The transverse-field Ising model on an 8-site fragment of the simple cubic lattice, at Γ = 1.5

With Pauli matrices on 8 sites, H = C − Γ Σ Xᵢ and C = Σ J ZᵢZⱼ over 10 bonds:
J = 2 on 2–3
J = 1 on 1–2, 2–5, 2–7
J = −1 on 1–4, 1–6, 4–5, 5–8, 6–7, 7–8
Bound the lowest energy E₀.

Bounds are rounded outwards (lower ones down, upper ones up), and the values g(b) are rounded down before they are summed. Errors come from the printed bounds.

C is least, −11, in 2 configurations, such as {2} down. So −11 − 8×1.5 = −23 ≤ E₀ ≤ −12, the energy with every X = 1. Give each site half of its bonds' energy, of size at most ½Σ|J|. Xᵢ anticommutes with that, so E₀ ≥ −4×√(1.5² + 1²) − 3×√(1.5² + 1.5²) − √(1.5² + 2.5²) ≥ −16.491.

No off-diagonal element is positive, so E₀ ≥ min Hψ/ψ over configurations, for any ψ > 0 (Barta). Take ψ = r^(C/2) with r = 0.75. If flipping site i raises C by 2bᵢ, then Hψ/ψ = Σ g(bᵢ) with g(b) = −b/2 − 1.5×0.75ᵇ, which is at least −2.856 at b = 5, −2.133 at 3, −1.844 at 2, −1.625 at 1, −1.5 at 0, −1.5 at −1, −1.667 at −2, −2.056 at −3, −3.821 at −5. The worst configuration at each value of C:
C | configurations | down spins of the worst | Hψ/ψ
−11 | 2 | {2} | g(5) + 3g(3) + 4g(2) ≥ −16.631
−7 | 8 | {2,4} | g(5) + g(3) + 3g(2) + 2g(1) + g(−2) ≥ −15.438
−5 | 26 | {1,2} | 3g(3) + 2g(2) + 2g(0) + g(−3) ≥ −15.143
−3 | 36 | {2,4,6} | g(5) + 2g(2) + 2g(1) + g(−1) + 2g(−2) ≥ −14.628
−1 | 56 | {} | 3g(2) + 3g(1) + g(−2) + g(−5) ≥ −15.895
1 | 56 | {1,2,5} | g(3) + g(2) + g(1) + 2g(0) + g(−2) + 2g(−3) ≥ −14.381
3 | 36 | {4} | 2g(2) + g(1) + 2g(−1) + 2g(−2) + g(−5) ≥ −15.468
5 | 26 | {1,2,3,5} | g(3) + 2g(0) + 2g(−2) + 3g(−3) ≥ −14.635
7 | 8 | {4,6} | g(2) + 2g(−1) + 3g(−2) + g(−3) + g(−5) ≥ −15.722
11 | 2 | {1,2,3,5,7} | 4g(−2) + 3g(−3) + g(−5) ≥ −16.657
So Barta's bound is E₀ ≥ −16.657.

The eigenvector certifies −14.79299 ≤ E₀ ≤ −14.79298. It has mean X ≈ 0.67, and weight ≈ 0.37 on the 2 minima of C. Optimized Barta and Rayleigh bounds, with sizes counted after symmetry, and errors from that upper end relative to the 2.79298 that it gains below −12:
  log ψ ∝ C (1 parameter): −16.633 (66%) and −14.513 (10%)
  a weight per bond (3 parameters): −16.415 (58%) and −14.553 (8.6%)
  + ZᵢZⱼ at distance 2 (7 parameters): −15.288 (18%) and −14.749 (1.6%)
  + all ZᵢZⱼ (9 parameters): −15.127 (12%) and −14.768 (0.89%)
  + any function of each bᵢ (13 parameters): −14.947 (5.5%) and −14.7831 (0.35%)
Minimizing ⟨H⟩ subject only to ⟨O†O⟩ ≥ 0 needs no enumeration. It gives −15.117 (12%; 31 moments) with O spanned by 1 and single Paulis, −15.117 (12%; 48 moments) with bond ZZ too and −14.831 (1.4%; 188 moments, 0.2 s) with all bond strings.

The two simple lower bounds at other fields, each retuned:
Γ | anticommutation ≥ | r | Barta ≥ | E₀ ≤
0.25 | −11.20 | 0.492 | −11.34 | −11.10
1 | −13.76 | 0.681 | −13.96 | −12.62
3 | −26.62 | 0.853 | −26.68 | −25.14
10 | −80.85 | 0.9514 | −80.86 | −80.32